Choosing N-representability conditions beyond P, Q and G: 6 electrons in 6 orbitals of Ni(CH₃)(CO)₃⁻ with its Ni–C2 bond stretched to 2.25 Å

Ni(CH₃)(CO)₃⁻, square planar at the metal, with its Ni–C2 bond stretched from 1.98 to 2.25 Å. Bond lengths in Å: Ni–C6, Ni–C8 1.76; C6–O7 1.15. We keep 6 electrons in 6 delocalized RHF/6-31G orbitals, named by their main parts, and freeze the other 74. Filled in the mean field: 1 = σ(Ni–C8) + σ(Ni–C6), 2 = σ(Ni–C8) − σ(Ni–C6), 3 = π(C6–O7). Empty: 4 = π*(C6–O7), 5 = σ*(Ni–C2), 6 = s(Ni).

H = Σ h_pq E_pq + ½ Σ (pq|rs)(E_pq E_rs − δ_qr E_ps), where E_pq = a_p†a_q + b_p†b_q, and a and b annihilate up and down electrons. Our bounds are for this finite model, defined by these rounded integrals, with h_pq = h_qp, (pq|rs) = (qp|rs) = (rs|pq) and all others zero. Repulsion integrals under 15 were replaced by their mean field. All energies are in millihartree.
h11 = −2379, h22 = −2270, h33 = −2136, h44 = −1917, h55 = −1381, h66 = −952, h12 = 158, h13 = 75, h14 = 35, h15 = 83, h16 = 88, h23 = −19, h24 = 16, h25 = −76, h26 = −17, h34 = −140, h56 = 137
(11|11) = 473, (11|22) = 452, (11|33) = 283, (11|44) = 359, (11|55) = 354, (11|66) = 297, (22|22) = 461, (22|33) = 300, (22|44) = 383, (22|55) = 382, (22|66) = 299, (33|33) = 582, (33|44) = 508, (33|55) = 216, (33|66) = 190, (44|44) = 570, (44|55) = 276, (44|66) = 225, (55|55) = 707, (55|66) = 378, (66|66) = 297
(12|12) = 170, (13|13) = 22, (14|14) = 33, (15|15) = 17, (16|16) = 22, (23|23) = 35, (24|24) = 44, (25|25) = 50, (26|26) = 25, (34|34) = 141, (56|56) = 49
(11|16) = −47, (11|23) = 49, (11|25) = 22, (11|34) = 72, (11|56) = −32, (22|12) = −23, (22|15) = −20, (22|16) = −44, (22|23) = 31, (22|24) = −16, (22|25) = 18, (22|34) = 68, (22|56) = −36, (33|12) = −68, (33|13) = −40, (33|15) = −30, (33|23) = −65, (33|24) = 17, (33|25) = 29, (33|34) = −106, (44|12) = −127, (44|13) = −43, (44|14) = −17, (44|15) = −53, (44|16) = −24, (44|23) = −43, (44|24) = −18, (44|25) = 46, (44|26) = 30, (44|34) = 16, (55|23) = 36, (55|25) = −112, (55|26) = 46, (55|34) = 48, (55|35) = −26, (55|56) = −122, (66|12) = 17, (66|23) = 27, (66|25) = −31, (66|34) = 32, (66|56) = −44
(12|13) = 44, (12|15) = 45, (12|16) = −17, (12|23) = 36, (12|24) = 35, (12|25) = −18, (12|26) = −47, (12|34) = −31, (12|56) = −18, (13|14) = 19, (14|24) = −27, (14|34) = −15, (16|25) = −16, (23|24) = 16, (23|34) = 35, (24|34) = −26, (24|45) = 15, (25|56) = 36

How cheaply can we bound the energy E of the lowest singlet to within 0.1? The variational 2-RDM (two-electron reduced density matrix) lower bound, or bootstrap, is a semidefinite program. Its unknowns are the one- and two-body moments (expectation values), and it minimizes ⟨H⟩ under conditions that the true state meets. The moments that it finds, the minimizer, need not be those of any state. They can be taken real, and averaged over spin rotations. We start with the sum rules ⟨N⟩ = 6, ⟨E_pq N⟩ = 6⟨E_pq⟩ and ⟨S²⟩ = 0, and with ⟨O†O⟩ ≥ 0 for every O that removes two electrons (the P condition), adds two (Q) or moves one (G). At each step we try further conditions, going on to larger ones, up to a limit, if none gains much. We shortlist them by their results, and from that list keep the cheapest that meets the target, or else the cheapest that gains at least two thirds as much as the best.

For orbital 1, say, α1 = a1†a1, β1 = b1†b1, α1′ = 1 − α1, n1 = E11, m1 = 2 − n1, S1 is its spin, and z1, s1 and d1 project on zero, single and double occupation. A configuration lists the number of electrons in each orbital. The upper bound comes from a truncated configuration-interaction (CI) trial state, here multireference CISD (up to two electrons moved from 222000 or 220200), at −8396.014. Its main configurations, with their weights rounded down, are 222000 97.2%, 220200 1.9%, 221100 0.19%, 211200 0.14%, 202200 0.12%, 202020 0.08%. We build several such states with the help of full CI, which is affordable here, and pick one with a small error. Full CI also guides the search, by showing how much is left to gain. Numbers are computed in floating point unless they are called proved. Proved bounds are rounded outwards. Unproved energies and gains can be off by 1 in their last digit, as we round them so that they add up. Working uses the printed numbers, an expectation value given without working uses the unrounded moments, and a 0 may be a small number rounded.

Step 1. P, Q and G give −8397.012, which leaves a gap of 0.998. We show a few of the moments, rounded, in units of 10⁻⁵. We mostly pick ones that differ a lot from the trial state's, or that a test below depends on.
moment | meaning | trial state | minimizer
d5 | σ*(Ni–C2) doubly occupied | 90 | 127
z2 | orbital 2 empty | 225 | 275
m1n5 | holes in orbital 1 times electrons in σ*(Ni–C2) | 55 | 271
m2n5 | holes in orbital 2 times electrons in σ*(Ni–C2) | 387 | 561
n4n5 | electrons in π*(C6–O7) times electrons in σ*(Ni–C2) | 20 | 370
n4n6 | electrons in π*(C6–O7) times electrons in s(Ni) | 20 | 264
E43² | a pair from π(C6–O7) to π*(C6–O7) | −27732 | −28195
Against the trial state, the minimizer changes the terms of H that move no electrons by +2.21. Among the others, it saves most on moving a pair from π(C6–O7) to π*(C6–O7) (−0.65), then a pair from orbital 2 to σ*(Ni–C2) (−0.38), then an electron from orbital 1 to σ*(Ni–C2) (−0.35).
With K = n4 + n5 + n6 electrons excited, ⟨K(K − 1)⟩/⟨K⟩ would be 1 for double excitations alone. It is 0.97 in the trial state and 1.19 in the minimizer, whose excitations come in larger bunches.

To find the numbered tests, we scan thousands of simple inequalities at the minimizer, and pick a few that it breaks, favouring short ones with a large estimated gain.

Erdahl's T2 condition is ⟨O†O + OO†⟩ ≥ 0 for any sum O of products of a creator followed by two annihilators. The three-body terms cancel.
(1) This tests the amplitude for moving two electrons from orbitals 1 and 2 to π(C6–O7) with the T2 operators u = b2†a2a3, v = b5†a3a5 and w = b3†a1a2, writing (u,v) for ⟨u†v + vu†⟩.
(u,u) = ⟨α2β2′α3 + α2′β2α3′⟩ = ⟨β2′ − α2′β2′ + α2′α3′ − β2′α3′⟩ = 396 − 275 + 73 − 145 = 49
(v,v) = ⟨α3α5β5′ + α3′α5′β5⟩ = ⟨α5 − α3′α5 + α3′β5 − α5β5⟩ = 173 − 63 + 58 − 127 = 41
(w,w) = ⟨α1α2β3′ + α1′α2′β3⟩ = ⟨β3′ + α1′α2′ − α1′β3′ − α2′β3′⟩ = 2259 + 60 − 74 − 145 = 2100
(u,v) = ⟨a2†b5†b2a5⟩ = 28
(u,w) = ⟨a3†b3†b2a1⟩ = −301
(v,w) = 0
For O = 7u − 4v + w, (O,O) = 49(49) + 16(41) + 2100 − 56(28) + 14(−301) − 8(0) = −625, which is impossible. The trial state gives 481.

T1 is like T2, but for products of three annihilators.
(2) This tests the amplitude for moving two electrons from orbitals 1 and 2 to π(C6–O7) with the T1 operators u = b1a2a5, v = a1b2a5 and w = a3b3a5.
(u,u) = ⟨β1α2α5 + β1′α2′α5′⟩ = ⟨α5 + β1′α2′ − β1′α5 − α2′α5⟩ = 173 + 81 − 63 − 154 = 37
(v,v) = ⟨α1β2α5 + α1′β2′α5′⟩ = ⟨α5 + α1′β2′ − α1′α5 − β2′α5⟩ = 173 + 81 − 73 − 126 = 55
(w,w) = ⟨α3β3α5 + α3′β3′α5′⟩ = ⟨α5 + α3′β3′ − α3′α5 − β3′α5⟩ = 173 + 2054 − 63 − 58 = 2106
(u,v) = ⟨−a1†b2†b1a2⟩ = −20
(u,w) = ⟨−a3†b3†b1a2⟩ = 301
(v,w) = ⟨a3†b3†b2a1⟩ = −301
For O = 4u − 3v − w, (O,O) = 16(37) + 9(55) + 2106 − 24(−20) − 8(301) + 6(−301) = −541, which is impossible. The trial state gives 329. Mixing in 541/870 ≈ 62% of the trial state would repair it, so alone it can close at most that much of the gap.

Braces limit O to some orbitals. Three sets in braces give the orbitals for each of O's three factors. Doublet or quartet limits O to that spin. We can ask that a few orbitals have a positive reduced density matrix, with only the electron numbers and spins that the other orbitals can complete. Its higher moments are new unknowns, shared with any other condition on those orbitals.
A condition's cost is its number of Lagrange multipliers: one for an equation or inequality, and r(r + 1)/2 for each spin block with r rows, which makes 2034 for P, Q and G. Its least eigenvalue is that of its matrix at the current minimizer, in the moments' units, with a row for each distinct product of operators. Its gain is the rise in the bound when we add it and solve again. A density matrix has a row for each allowed state. Higher moments are chosen to make the least eigenvalue as large as possible, even where kept conditions share them.
To search for good orbitals for a type of condition, we estimate the gains of many choices, solve with up to three of the most promising, and list the best. Other candidates may just take the orbitals of a numbered test. In all we solve with 16 conditions, and list 8.
condition | cost | least eigenvalue | gain
(2) alone | 1 | – | 0.011
(1) with any coefficients | 6 | −9.2 | 0.011
(2) with any coefficients | 6 | −21 | 0.012
T1 on {2}{1,4}{1,5} | 34 | −16 | 0.004
quartet T2 on {1,2,3} | 45 | −29 | 0.020
doublet T1 on {1,2,3,4} | 210 | −64 | 0.264
density matrices of {1,2,3} and {1,2,4} | 210 | −5.9 | 0.111
doublet T2 on {1,3,4}†{4}{1,2,4,5} | 231 | −27 | 0.015
We keep doublet T1 on {1,2,3,4}, and the gap falls to 0.734.

Step 2.
moment | meaning | trial state | minimizer
d6 | s(Ni) doubly occupied | 25 | 53
m3n6 | holes in π(C6–O7) times electrons in s(Ni) | 20 | 234
n4n6 | electrons in π*(C6–O7) times electrons in s(Ni) | 20 | 249
S5·S6 | spin correlation of σ*(Ni–C2) and s(Ni) | 0 | 14
E43² | a pair from π(C6–O7) to π*(C6–O7) | −27732 | −28112
⟨K(K − 1)⟩/⟨K⟩ is 1.15, against 0.97 in the trial state.

(3) W = S1·S6 − S5·S6 vanishes unless s(Ni) has an unpaired electron. If only orbital 1 has one too, W ≥ −¾, and if only 5 has, W ≥ −¼. If both have, W is 0 in the quartet and ±½√3 in the doublets. So, rounding down, W ≥ −⅞ s6.
⟨⅞ s6 + S1·S6 − S5·S6⟩ = ⅞(48) + (−42) − 14 = −14, which is impossible. The trial state gives 9.5. So alone it can close at most 14/23.5 ≈ 60% of the gap.

(4) The spin of s(Ni) can't pair fully with orbitals 1 and 2 at once. They have spin j ≤ 1, and its product with a spin ½ is at least −(j + 1)/2. So S6·(S1 + S2) ≥ −s6.
⟨s6 + S1·S6 + S2·S6⟩ = 48 + (−42) + (−15) = −9, which is impossible. The trial state gives 11. So alone it can close at most 9/20 ≈ 45% of the gap.

We solve with 16 conditions, and list 9.
condition | cost | least eigenvalue | gain
(3) alone | 1 | – | 0.007
(4) alone | 1 | – | 0.004
quartet T2 on {1,5,6} | 45 | −14 | 0.021
density matrix of {1,2,6} | 105 | −0.93 | 0.042
(3) for every choice of orbitals | 120 | – | 0.007
T1 on {5,6}{1,2,4}{1,2,4} | 192 | −44 | 0.152
density matrices of {1,2,3} and {1,2,4} | 210 | −4.2 | 0.075
doublet T2 on {2,5,6}†{3,6}{5,6} | 231 | −29 | 0.021
doublet T1 on {1,4}{1,2,4}{1,5,6} | 231 | −46 | 0.133
We keep T1 on {5,6}{1,2,4}{1,2,4}, and the gap falls to 0.582.

Step 3.
moment | meaning | trial state | minimizer
m1n6 | holes in orbital 1 times electrons in s(Ni) | 76 | 137
m3n6 | holes in π(C6–O7) times electrons in s(Ni) | 20 | 171
n4n5 | electrons in π*(C6–O7) times electrons in σ*(Ni–C2) | 20 | 181
n4n6 | electrons in π*(C6–O7) times electrons in s(Ni) | 20 | 179
E43² | a pair from π(C6–O7) to π*(C6–O7) | −27732 | −28065

(5) This tests the amplitude for moving an electron from orbital 1 to σ*(Ni–C2) with the T1 operators u = a1a3a6, v = a3a4a6 and w = a3a5a6.
(u,u) = ⟨α1α3α6 + α1′α3′α6′⟩ = ⟨α6 + α1′α3′ − α1′α6 − α3′α6⟩ = 72 + 25 − 49 − 43 = 5
(v,v) = ⟨α3α4α6 + α3′α4′α6′⟩ = ⟨α3′ − α3′α4 − α3′α6 + α4α6⟩ = 2227 − 2225 − 43 + 46 = 5
(w,w) = ⟨α3α5α6 + α3′α5′α6′⟩ = ⟨α3′ − α3′α5 − α3′α6 + α5α6⟩ = 2227 − 38 − 43 + 25 = 2171
(u,v) = ⟨a4†a1α3′ − a4†a1α6⟩ = 0 − (−4) = 4
(u,w) = ⟨a5†a1α3′ − a5†a1α6⟩ = 148 − (−2) = 150
(v,w) = ⟨−a5†a4α3′ + a5†a4α6⟩ = −(−2) + 0 = 2
For O = 16u − 5v − w, (O,O) = 256(5) + 25(5) + 2171 − 160(4) − 32(150) + 10(2) = −1844, which is impossible. The trial state gives 4792.

We solve with 36 conditions, and list 12. From a long list like this one we also drop some at random, but never the best of all.
condition | cost | least eigenvalue | gain
(5) with any coefficients | 6 | −6.5 | 0.006
T1 on {3}{6}{1,4,5} | 27 | −6.5 | 0.006
T1 on {4}{2,3}{1,2,3,4,5,6} | 199 | −24 | 0.026
density matrices of {1,2,6} and {2,3,4} | 210 | −2.8 | 0.080
T1 on {1,2,5,6} | 220 | −11 | 0.017
doublet T1 on {4}{1,2,3}{1,2,3,5,6} | 231 | −47 | 0.083
T1 on {4}{1,2,3,5,6}{1,2,3,5,6} | 380 | −50 | 0.100
doublet T1 on {4}{1,2,3,5,6}{1,2,3,4,5,6} | 465 | −55 | 0.109
quartet T2 on {1,2,3,4,6}†{1,4,6}{3,4,6} | 465 | −37 | 0.044
density matrix of {1,2,3,4} | 860 | −2.3 | 0.205
T1 on {1,2,3,4,5} | 875 | −42 | 0.112
T2 on {1,5,6}†{5,6}{1,2,3,6} | 1266 | −16 | 0.041
We keep the density matrix of {1,2,3,4}, and the gap falls to 0.377.

Step 4.
moment | meaning | trial state | minimizer
d6 | s(Ni) doubly occupied | 25 | 36
m3n6 | holes in π(C6–O7) times electrons in s(Ni) | 20 | 80
n4n6 | electrons in π*(C6–O7) times electrons in s(Ni) | 20 | 81
E43² | a pair from π(C6–O7) to π*(C6–O7) | −27732 | −27945
E61E26 | electrons from orbital 1 to s(Ni) and from s(Ni) to orbital 2 | −6 | −18
Against the trial state, the minimizer changes the terms of H that move no electrons by +1.12. Among the others, it saves most on moving a pair from π(C6–O7) to π*(C6–O7) (−0.30), then an electron from orbital 1 to σ*(Ni–C2) (−0.15), then two electrons from orbitals 1 and 2 to σ*(Ni–C2) and s(Ni) (−0.13).

(6) This tests the amplitude for moving two electrons from orbital 1 and σ*(Ni–C2) to orbital 2 and s(Ni) with the T2 operators u = b6†a1a6, v = b6†a2a6, w = b5†a2a5 and x = b6†a1a5.
(u,u) = ⟨α1α6β6′ + α1′α6′β6⟩ = ⟨α6 − α1′α6 + α1′β6 − α6β6⟩ = 61 − 44 + 18 − 36 = −1, which is already impossible
(v,v) = ⟨α2α6β6′ + α2′α6′β6⟩ = ⟨α6 − α2′α6 + α2′β6 − α6β6⟩ = 61 − 40 + 33 − 36 = 18
(w,w) = ⟨α2α5β5′ + α2′α5′β5⟩ = ⟨α5 − α2′α5 + α2′β5 − α5β5⟩ = 136 − 126 + 101 − 104 = 7
(x,x) = ⟨α1α5β6′ + α1′α5′β6⟩ = ⟨α5 − α1′α5 + α1′β6 − α5β6⟩ = 136 − 32 + 18 − 16 = 106
(u,v) = ⟨a2†a1α6 − a2†a1β6⟩ = 3 − (−3) = 6
(u,w) = 0
(u,x) = ⟨a6†a5 − a6†a5α1′ − a6†a5β6⟩ = 5 − 3 − (−1) = 3
(v,w) = ⟨−a5†b6†b5a6⟩ = 5
(v,x) = ⟨a2†a6†a5a1⟩ = 44
(w,x) = ⟨−a2†b6†b5a1⟩ = 0
For O = 2u − 2v + w + x, (O,O) = 4(−1) + 4(18) + 7 + 106 − 8(6) + 4(0) + 4(3) − 4(5) − 4(44) + 2(0) = −51, which is impossible. The trial state gives 27.3.

We solve with 15 conditions, and list 7.
condition | cost | least eigenvalue | gain
density matrices of {1,2,6}, {1,3,6}, {1,5,6} and {3,4,6} | 420 | −0.67 | 0.028
density matrix of {1,2,5,6} | 860 | −0.66 | 0.123
T1 on {1,2,3,4,5} | 875 | −16 | 0.032
doublet T1 on {5,6}{1,2,3,4,6}{1,2,4,5,6} | 1176 | −15 | 0.083
doublet T2 on {1,2,5,6}†{5,6}{1,2,5,6} | 1176 | −11 | 0.037
quartet T2 on {1,2,3,5,6} | 1275 | −18 | 0.108
T1 on {5,6}{1,2,3,4,6}{1,2,4,5,6} | 1312 | −15 | 0.085
We keep the density matrix of {1,2,5,6}, and the gap falls to 0.254.

Step 5.
moment | meaning | trial state | minimizer
n5 | electrons in σ*(Ni–C2) | 226 | 257
m3n6 | holes in π(C6–O7) times electrons in s(Ni) | 20 | 66
n4n6 | electrons in π*(C6–O7) times electrons in s(Ni) | 20 | 68
E62 | an electron from orbital 2 to s(Ni) | −38 | 47
E43² | a pair from π(C6–O7) to π*(C6–O7) | −27732 | −27920

T2′ extends T2 by letting each of its two squares add its own single annihilators, on any of the same orbitals, to O.
We solve with 17 conditions, and list 10.
condition | cost | least eigenvalue | gain
T1 on {3,6}{4,6}{1,2,3,4} | 281 | −6.8 | 0.003
density matrices of {1,3,5}, {1,3,6} and {3,4,6} | 315 | −0.50 | 0.006
doublet T1 on {2,3}{3,4}{1,2,4,5,6} | 435 | −4.9 | 0.004
doublet T2 on {1,2,3,4}†{3,4}{1,3,4,6} | 1176 | −5.0 | 0.002
quartet T2 on {1,2,3,5,6} | 1275 | −5.9 | 0.011
quartet T2 on {1,2,3,4,6} | 1275 | −13 | 0.012
doublet T1 | 2485 | −21 | 0.092
all of T1 | 2695 | −21 | 0.092
quartet T2 on {1,2,3,4,5}†{1,3,4,5,6}{2,3,4,5,6} | 2850 | −13 | 0.048
T2′ on {2,3,4,6} | 2928 | −12 | 0.019
The last addition has cut the gain of quartet T2 on {1,2,3,5,6} from 0.108 to 0.011. We keep doublet T1, and the gap falls to 0.162.

Step 6.
moment | meaning | trial state | minimizer
n5 | electrons in σ*(Ni–C2) | 226 | 252
m3n6 | holes in π(C6–O7) times electrons in s(Ni) | 20 | 51
n4n6 | electrons in π*(C6–O7) times electrons in s(Ni) | 20 | 52
E43² | a pair from π(C6–O7) to π*(C6–O7) | −27732 | −27845
E61E52 | electrons from orbital 1 to s(Ni) and from orbital 2 to σ*(Ni–C2) | 3713 | 4015

We solve with 8 conditions, and list 6.
condition | cost | least eigenvalue | gain
density matrices of {1,3,5}, {1,3,6}, {1,4,5} and {1,4,6} | 420 | 0.02 | 0.000
quartet T2 on {1,2,3,4,5} | 1275 | −1.2 | 0.001
all of T1 | 2695 | −0.82 | 0.000
T2′ on {1,2,3,4,6}†{1,3,4}{1,2,3,4,6} | 7705 | −17 | 0.017
T2′ on {2,3,4,5,6} | 10455 | −12 | 0.022
T2′ on {1,2,3,4,5,6}†{1,3,4}{1,2,3,4,5,6} | 17853 | −48 | 0.077
We keep T2′ on {1,2,3,4,5,6}†{1,3,4}{1,2,3,4,5,6}, and the gap falls to 0.085.

These six additions cost 22460, and meet the target. Leaving out each addition in turn would lose 0.000, 0.000, 0.004, 0.013, 0.008 and 0.077. So doublet T1, the costliest that the target can spare, could now be dropped, which would save 2485 and leave a gap of 0.093. For comparison, P, Q and G would leave 0.245 with all of T1 at a cost of 2695, or 0.051 with all of T2′ at a cost of 30201.

For the conditions that we kept, the Lagrange multipliers write H as a constant plus terms with nonnegative expectation values (a sum-of-squares certificate, too long to print). Rounding them and the trial state, checking in exact arithmetic and rounding the result outwards proves −8396.099 ≤ E ≤ −8396.013.
Evaluating the certificate in the trial state shows where the remaining gap is, rounded so as to add up: 0.009 in P, 0.008 in Q, 0.012 in G, 0.007 in the density matrix of {1,2,3,4}, 0.016 in the density matrix of {1,2,5,6}, 0.012 in doublet T1 and 0.021 in T2′ on {1,2,3,4,5,6}†{1,3,4}{1,2,3,4,5,6}. The other conditions have under 0.001 each. Full CI gives −8396.057, so 0.043 of the gap is the trial state's own error.